A one-dimensional atom A₂BC with contact forces

The real line holds two bosons A of mass 3 and charge −1, one particle B of mass 4 and charge 1 and a fixed centre C of charge 1. H = Σpᵢ²/2mᵢ + Σgᵢⱼδ(xᵢ − xⱼ) over six pairs (ħ = 1), with the charges' products g(AA) = 1, g(AB) = −1, g(AC) = −1 and g(BC) = 1. Is A₂BC stable, and where is the bottom E of its spectrum?

Decimal bounds, including those on the margin of stability, are rounded outwards (lower ones down, upper ones up). Percentages come from the printed bounds.

A pair of reduced mass μ has the cusp exp(−κ|x|), with κ = −μg: κ(AA) = −1 × 3/2 = −3/2, κ(AB) = 1 × 12/7 = 12/7, κ(AC) = 1 × 3 = 3 and κ(BC) = −1 × 4 = −4. So AB is bound at −½ × 12/7 × 1 = −6/7 and AC is bound at −½ × 3 × 1 = −3/2.

Share each particle's kinetic energy equally among its attractive pairs (two for A, two for B), which then have reduced masses μ(AB) = 24/7 and μ(AC) = 6. Dropping the AA and BC repulsion leaves E ≥ −Σμg²/2 = −66/7 ≥ −9.4286.

Barta: E is at least the least Hψ/ψ of any positive ψ. The product ψ of the six cusps cancels every δ, and decays in each gap at the rate a = Σκ of the pairs spanning it. With vᵢ = −∂ᵢ ln ψ/mᵢ, the six orderings up to reflection have
ordering | a | v | Hψ/ψ = −Σ½mv²
AABC | 45/14, 66/7, 2 | −15/14, −29/14, 13/7, 0 | −675/392 − 2523/392 − 338/49 = −2951/196
AACB | 45/14, 66/7, −4/7 | −15/14, −29/14, 0, −1/7 | −675/392 − 2523/392 − 2/49 = −1607/196
ABAC | 45/14, −11/14, 2 | −15/14, 1, −13/14, 0 | −675/392 − 2 − 507/392 = −983/196
ABCA | 45/14, −11/14, 45/14 | −15/14, 1, 0, 15/14 | −675/392 − 2 − 675/392 = −1067/196
ACAB | 45/14, −11/14, −4/7 | −15/14, 0, −1/14, −1/7 | −675/392 − 3/392 − 2/49 = −347/196
BAAC | −4/7, −11/14, 2 | 1/7, 1/14, −13/14, 0 | −2/49 − 3/392 − 507/392 = −263/196
The least value, in AABC, proves E ≥ −2951/196 ≥ −15.0562. The rate between AB and AC is −11/14, so ψ is not normalizable and is no trial state.

The v need not be a gradient. Squaring ∂ᵢ + mᵢvᵢ proves E ≥ −max Σ½mv² whenever the separation speeds of two neighbours, before and after their exchange, add up to at least −2g: −2 for AA, 2 for AB, 2 for AC and −2 for BC. The centre C keeps v = 0. The optimum rounds to this, with v reversed and negated in mirror images.
ordering | v | Σ½mv²
AABC | −0.17, −1.17, 1, 0 | 4.0967
AACB | −0.56, −1.56, 0, 0 | 4.1208
ABAC | −1.26, −0.62, −0.79, 0 | 4.08635
ABCA | −0.85, 0.64, 0, 1.21 | 4.0991
ACAB | −1.14, 0, 0.44, 0.95 | 4.0448
BAAC | −1.22, 0.14, −0.86, 0 | 4.1156
In ABCA, for instance, AB has 1.49 + 0.51 = 2 with BACA, BC has −0.64 − 0.64 = −1.28 with ACBA and CA has 1.21 + 0.79 = 2 with ABAC. Hence E ≥ −4.1208.

For an upper bound, let the rate in a gap depend freely on the two groups that it separates: a = 3.1 for A–ABC, 2.2 for B–A₂C, 4.6 for C–A₂B, 8 for A₂–BC and 2.1 for AB–AC.
ordering | probability, rounded to sum to 1 | v | Σ½mv² | contacts Σga
AABC | 0.0386 | −31/30, −49/30, 0.85, 0 | 7.048 | 3.1 − 8 + 4.6 = −0.3
AACB | 0.0808 | −31/30, −49/30, 0, 0.55 | 6.208 | 3.1 − 8 + 2.2 = −2.7
ABAC | 0.1471 | −31/30, 0.25, −5/6, 0 | 2.768 | −3.1 − 2.1 − 4.6 = −9.8
ABCA | 0.2184 | −31/30, 0.25, 0, 31/30 | 3.328 | −3.1 + 2.1 − 3.1 = −4.1
ACAB | 0.3077 | −31/30, 0, −1/30, 0.55 | 2.208 | −3.1 − 2.1 − 2.2 = −7.4
BAAC | 0.2074 | −0.55, 1/30, −5/6, 0 | 1.648 | −2.2 + 2.1 − 4.6 = −4.7
The unrounded entries give E ≤ −2.8895, and sums of 3, 8 and 24 such functions, with identical particles told apart and then symmetrized, give −2.9897, −3.0786 and −3.1164 (1.3 s).

Against E ≤ −3.1164, relative gaps are 203% for shared kinetic energy, 383% for Barta and 31% for the unrounded v, whose bound is −4.0919 (20 ms). Dropping the AA repulsion lowers that to −5.346. Dropping the BC repulsion lowers that to −4.665. Uncertified, the optimum's multipliers (and the trial state) give probability 0.184 (0.302) to ACAB, 0.277 (0.212) to ABCA and 0.090 (0.158) to BAAC, the trial state's three likeliest orderings, while ⟨δ⟩ is 0.74 (0.85) for AA, 1.87 (1.49) for AB, 2.59 (2.40) for AC and under 0.01 (0.65) for BC.

The same bound on the fragments gives thresholds of at least −2.5668 for A + ABC, −33/14 for AB + AC, at least −2.0834 for B + A₂C, at least −1.4561 for C + A₂B and 0 for A₂ + BC. So A₂BC is stable, by at least 0.5496, or about 18% of |E|.